Lowest level of a nonomino with free, repulsive and attractive walls

· A B C D
· E F · ·
G H I · ·

In the union of these 9 unit squares, a particle has the energy ∫|∇ψ|² + ∮αψ², so that ∂ψ/∂n + αψ = 0 on the boundary. Here α = −0.5 along the left of G; α = 0.5 along the bottom of GHI and the bottom of CD; and α = 0 (free, or Neumann) on every other wall. Bound the lowest eigenvalue λ, in the continuum, and decide its sign. Also bound s = ∫ψ² over the wall with α = −0.5, for the normalized ground state.

Bounds are rounded outwards (lower ones down, upper ones up). Gaps and the bounds on s come from the printed numbers.

A constant ψ gives λ ≤ (0.5×5 − 0.5×1)/9 = 2/9. Along a straight run of squares, the energy per unit probability is at least the lowest level of an interval with the same length and end coefficients.

direction | runs | length | α at the ends | level ≥
along x | ABCD | 4 | 0, 0 | 0
along x | EF | 2 | 0, 0 | 0
along x | GHI | 3 | −0.5, 0 | −0.2923
along y | AEH, BFI | 3 | 0, 0.5 | 0.1085
along y | C, D, G | 1 | 0, 0.5 | 0.4267

No square's two runs are cheaper than H's, so slicing gives λ ≥ −0.1838.

From above, try a piecewise bilinear ψ with these corner values:

 · 11 10  8  6  5
 · 11 10  8  5  4
18 11  9  9  ·  ·
14  9  7  7  ·  ·

Summed over A to I, ∫|∇ψ|² = (6 + 24 + 40 + 12 + 16 + 10 + 274 + 48 + 24)/6 = 227/3 and ∫ψ² = (3972 + 2928 + 1660 + 906 + 3790 + 2920 + 6220 + 2940 + 2316)/36 = 6913/9. The integral of ψ² is 772/3 where α = −0.5 and 311 where α = 0.5. So λ ≤ 1845/13826 ≤ 0.1335.

Hersch's method gives each shared edge its own number p, and adds p∫ψ² over that edge to the energy on one side and −p∫ψ² on the other, which changes nothing in total. Each square then separates into intervals with these Robin coefficients at their ends (α at walls), and λ is at least the lowest square's level. The table gives each interval's two coefficients and its ground state, with rounded constants and coordinates measured within the square, and adds up the exact levels, each rounded down.

square | x ends: ground state | y ends: ground state | level ≥
A | (0, 0.124): cos(0.345x) | (−0.005, 0): cosh(0.0708(1−y)) | 0.1190 − 0.0051 = 0.1139
B | (−0.124, 0.451): cos(0.494x + 0.25) | (−0.125, 0): cosh(0.361(1−y)) | 0.2440 − 0.1304 = 0.1136
C | (−0.451, 0.284): cosh(0.559(1−x) + 0.56) | (0.5, 0): cos(0.653(1−y)) | −0.3122 + 0.4267 = 0.1145
D | (−0.284, 0): cosh(0.559(1−x)) | (0.5, 0): cos(0.653(1−y)) | −0.3131 + 0.4267 = 0.1136
E | (0, 0.136): cos(0.361x) | (−0.021, 0.005): cosh(0.127(1−y) + 0.039) | 0.1300 − 0.0162 = 0.1138
F | (−0.136, 0): cosh(0.377(1−x)) | (0.137, 0.125): cos(0.506y − 0.26) | −0.1424 + 0.2563 = 0.1139
G | (−0.5, 0.395): cosh(0.560(1−x) + 0.88) | (0.5, 0): cos(0.653(1−y)) | −0.3133 + 0.4267 = 0.1134
H | (−0.395, 0.142): cosh(0.580(1−x) + 0.25) | (0.5, 0.021): cos(0.671y − 0.64) | −0.3369 + 0.4507 = 0.1138
I | (−0.142, 0): cosh(0.386(1−x)) | (0.5, −0.137): cos(0.512y − 0.77) | −0.1490 + 0.2622 = 0.1132

Hence λ ≥ 0.1132, set by I. Subdividing tightens this. Each row below uses the optimal p on its grid for the lower bound, and Rayleigh–Ritz with piecewise biquadratic functions for the upper one. The best trial state's kinetic energy is 0.118. Graded parts grow as 1:3:5:… from both ends.

parts per side | numbers p | functions | lower | upper | gap/kinetic energy | time
1 | 10 | 53 | 0.1137 | 0.1181 | 3.7% | 10 ms
2 equal | 56 | 177 | 0.1155 | 0.1176 | 1.8% | 20 ms
4 graded | 256 | 641 | 0.11668 | 0.11723 | 0.47% | 30 ms
8 graded | 1088 | 2433 | 0.11702 | 0.11718 | 0.14% | 0.1 s
16 graded | 4480 | 9473 | 0.117124 | 0.117162 | 0.032% | 0.5 s

The attraction is too weak to pull λ below zero, which the printed certificate is the first to prove.

If α = −0.5 is changed to β, the old ground state shows that the new level is at most 0.117162 + (β + 0.5)s.

β | lower | upper | hence
−0.75 | −0.06795 | −0.06772 | s ≤ 0.741
−0.55 | 0.095186 | 0.095267 | s ≤ 0.440
−0.45 | 0.13423 | 0.13429 | s ≥ 0.341
−0.25 | 0.17445 | 0.17451 | s ≥ 0.229

The best biquadratic trial state has s = 0.386.